Consistent marginals for the spin-(1, 3/2) Ising chain with a field along z

Each cell n ∈ ℤ has spins aₙ and bₙ of lengths 1 and 3/2 (ħ = 1), and

H = Σₙ [−aˣₙbˣₙ − bˣₙaˣₙ₊₁ − aᶻₙ − bᶻₙ].

Bound the ground-state energy per cell, e, by requiring a cluster's density matrix to look translation invariant.

Gaps and percentages come from the printed, rounded numbers, unless stated otherwise.

On the consecutive sites a₁, b₁, a₂, b₂ (written a₁…b₂), sharing each term equally among its copies gives

K = −(1/2) (aˣ₁bˣ₁ + aˣ₂bˣ₂ + aᶻ₁ + aᶻ₂ + bᶻ₁ + bᶻ₂) − bˣ₁aˣ₂,

whose translates add up to H. The sectors of K begin at −3.6609 for even parity of the number of steps down from all spins up and −3.657 for odd. So e ≥ −3.6609 (bounds are verified and rounded outwards). Averaged over translations, the true state has the same reduced density matrix (marginal) on a₁b₁ and a₂b₂, and minimizing ⟨K⟩ under that condition raises the bound to −3.5426. To see what matters, each row below requires one more operator to have the same mean on all its copies in the cluster. Each was picked for its gain and simplicity, from up to 13 tried at that step.

operator | copies' means in the previous optimal density matrix | e ≥ | part of the full gain so far | lost if only this row is dropped (from unrounded values)
(aˣₙ)²bᶻₙ | 0.42, 1.04 | −3.5677 | 79% | under 0.1%
aᶻₙ | 0.53, 0.29 | −3.5474 | 96% | 17%
bᶻₙ | 0.726, 0.756 | −3.5437 | 99% | 3%

The multipliers of these conditions add terms that cancel between translates. Rounded, they give the certificate

K′ = −0.5 aˣ₁bˣ₁ − 0.5 aˣ₂bˣ₂ − bˣ₁aˣ₂ − 0.25 aᶻ₁ − 0.75 aᶻ₂ − 0.75 bᶻ₁ − 0.25 bᶻ₂.

The multiplier of (aˣₙ)²bᶻₙ rounds to zero. The sectors of K′ begin at −3.54362 for even parity and −3.541 for odd. So e ≥ −3.5437. The full −3.5426 uses all the conditions, in a separate certificate.

Matrix-product states of bond dimension χ give e ≤ −3.54107 (χ = 2) and −3.54108 (χ = 4 to 32). The best product state found has −3.53553, so the correlation energy is about 0.00555. The table's three lower bounds impose no condition, equal means for the terms of H, and equal marginals. The gap from the third to −3.54108 is given relative to the correlation energy.

best cluster tried of each length | states | no condition | terms of H | marginals | gap | time
b₁a₂b₂ | 48 | −3.5492 | −3.5492 | −3.5492 | 146% | 0.03 s
a₁…b₂ | 144 | −3.6609 | −3.5436 | −3.5426 | 27% | 0.1 s
b₁…b₃ | 576 | −3.574 | −3.54202 | −3.54138 | 5.4% | 5 s

Hence −3.54138 ≤ e ≤ −3.54108. The lower bound comes from the marginals on b₁…b₃, by a separate certificate that is not printed. On b₁…b₃, operators outside H close 68% of the gap left at −3.54202.

uncertified mean | optimum on 4 spins | on 5 | trial state
aˣₙbˣₙ | 1.223 | 1.227 | 1.229
bˣₙaˣₙ₊₁ | 1.223 | 1.227 | 1.229
aᶻₙ | 0.370 | 0.366 | 0.365
bᶻₙ | 0.726 | 0.721 | 0.719
(aˣₙ)²bᶻₙ | 0.663 | 0.661 | 0.660

The optimum has entropy under 0.01 bits on a₁…b₂ but 1.02 on a₁b₁, a drop that no translation-invariant state can have. On b₁…b₃ the drop is 1.0 bits.

With coefficient g on O = aᶻₙ + bᶻₙ, equal marginals within b₁…b₃ and freshly optimized trial states with χ ≤ 16 give:

g | e ≥ | e ≤ | product state | gap | ⟨O⟩ at the optimum | in the trial state
−0.25 | −3.033847 | −3.033846 | −3.033826 | too little correlation energy | 0.271 | 0.271
−0.5 | −3.135315 | −3.135314 | −3.134984 | 0.30% | 0.541 | 0.541
−1 | −3.54138 | −3.54108 | −3.53553 | 5.4% | 1.087 | 1.084
−1.5 | −4.241 | −4.224 | −4.193 | 55% | 1.743 | 1.667
−2 | −5.262 | −5.243 | −5.099 | 13% | 2.253 | 2.295